Ranking 4 shapes of H₆⁵⁺

Shape I: Sites 1–6 are fixed in the xy plane at (0,0), (0,1), (1,0), (1,1), (2,1) and (3,1), in units of 1.4.
Shape II: Sites 1–6 are fixed in the xy plane at (0,0), (0,1), (1,1), (2,1), (2,2) and (3,1), in units of 1.4.
Shape III: Sites 1–6 are fixed in the xy plane at (0,0), (0,1), (0,2), (1,0), (1,2) and (2,2), in units of 1.4.
Shape IV: Sites 1–6 are fixed in the xy plane at (0,0), (1,0), (2,0), (2,1), (3,1) and (4,1), in units of 1.4.
Each site holds a proton. An electron in ℝ³ has H = −½Δ − Σ Zᵢ/rᵢ in atomic units, Zᵢ being the 6 charges and rᵢ its distances to them. How do I, II, III and IV rank by the ground energy E, and by E + U with the nuclear repulsion U?

Bounds are rounded outwards (lower ones down, upper ones up). Differences and the percentage come from the printed bounds.

First, each one's point group, its repulsion, and the upper bound from an atomic orbital exp(−Zᵢrᵢ) on the best site:
I (Cs): U = 6/1.4 + 3/√3.92 + 2/2.8 + 2/√9.8 + 1/4.2 + 1/√19.6 is in [7.6180, 7.6181]. Site 4 feels the potential 3/1.4 + 1/1.98 + 1/2.8 ≈ 3.01, and gives E ≤ −3.15.
II (Cs): U = 5/1.4 + 3/√3.92 + 2/2.8 + 2/√9.8 + 1/√15.68 + 1/4.2 + 1/√19.6 is in [7.1563, 7.1564]. Site 3 feels the potential 2/1.4 + 2/1.98 + 1/2.8 ≈ 2.80, and gives E ≤ −3.02.
III (Cs): U = 5/1.4 + 2/√3.92 + 3/2.8 + 4/√9.8 + 1/√15.68 is in [7.1833, 7.1834]. Site 2 feels the potential 2/1.4 + 2/1.98 + 1/3.13 ≈ 2.76, and gives E ≤ −2.98.
IV (C₂h): U = 5/1.4 + 2/√3.92 + 2/2.8 + 3/√9.8 + 2/√19.6 + 1/√33.32 is in [6.8791, 6.8792]. Site 3 feels the potential 2/1.4 + 1/1.98 + 1/2.8 + 1/3.13 ≈ 2.61, and gives E ≤ −2.86.

By Lieb's monotonicity theorem, E can't fall if none of the 15 distances shrinks.
E(I) ≤ E(IV): sending I's sites 1–6 to IV's 2, 1, 3, 4, 5, 6 stretches R₂₃ from 1.98 to 2.8, R₂₄ from 1.4 to 3.13, R₂₅ from 2.8 to 4.43 and R₂₆ from 4.2 to 5.77.

Write E = −k²/2. Relative to −½Δ + k²/2, each k/rᵢ has the eigenvalue 1/n on the nth shell of Sturmians (hydrogen orbitals with exponent k) about its site. Raising these to 1/(N+1) past shell N can only strengthen the attraction, and dropping them only weaken it, so finite matrices enclose E (Birman–Schwinger). The table has these enclosures, and how many of the 6 pairs they order.
N | I | II | III | IV | by E | by E+U | time
2 | [−4.21, −2.45] | [−4.10, −2.20] | [−4.07, −2.19] | [−4.08, −2.15] | 0 | 0 | 0.1 s
4 | [−3.65, −3.31] | [−3.44, −3.08] | [−3.41, −3.10] | [−3.38, −2.93] | 0 | 1 | 0.2 s
6 | [−3.589, −3.520] | [−3.377, −3.310] | [−3.356, −3.304] | [−3.301, −3.213] | 5 | 5 | 0.3 s
8 | [−3.580, −3.559] | [−3.367, −3.344] | [−3.347, −3.328] | [−3.288, −3.261] | 5 | 6 | 1.1 s
10 | [−3.5764, −3.5670] | [−3.363, −3.352] | [−3.3439, −3.3343] | [−3.285, −3.271] | 6 | 6 | 3.2 s

With the best bounds above, the differences in E are II − I in [0.204, 0.225], III − II in [0.008, 0.029] and IV − III in [0.049, 0.073]. So I < II < III < IV. The widest enclosure is 5.0% of the least difference between I and IV, 0.282. Despite a smaller U, II binds the electron better than III. The differences in E + U are II − IV in [0.185, 0.211], III − II in [0.035, 0.056] and I − III in [0.192, 0.212]. So IV < II < III < I.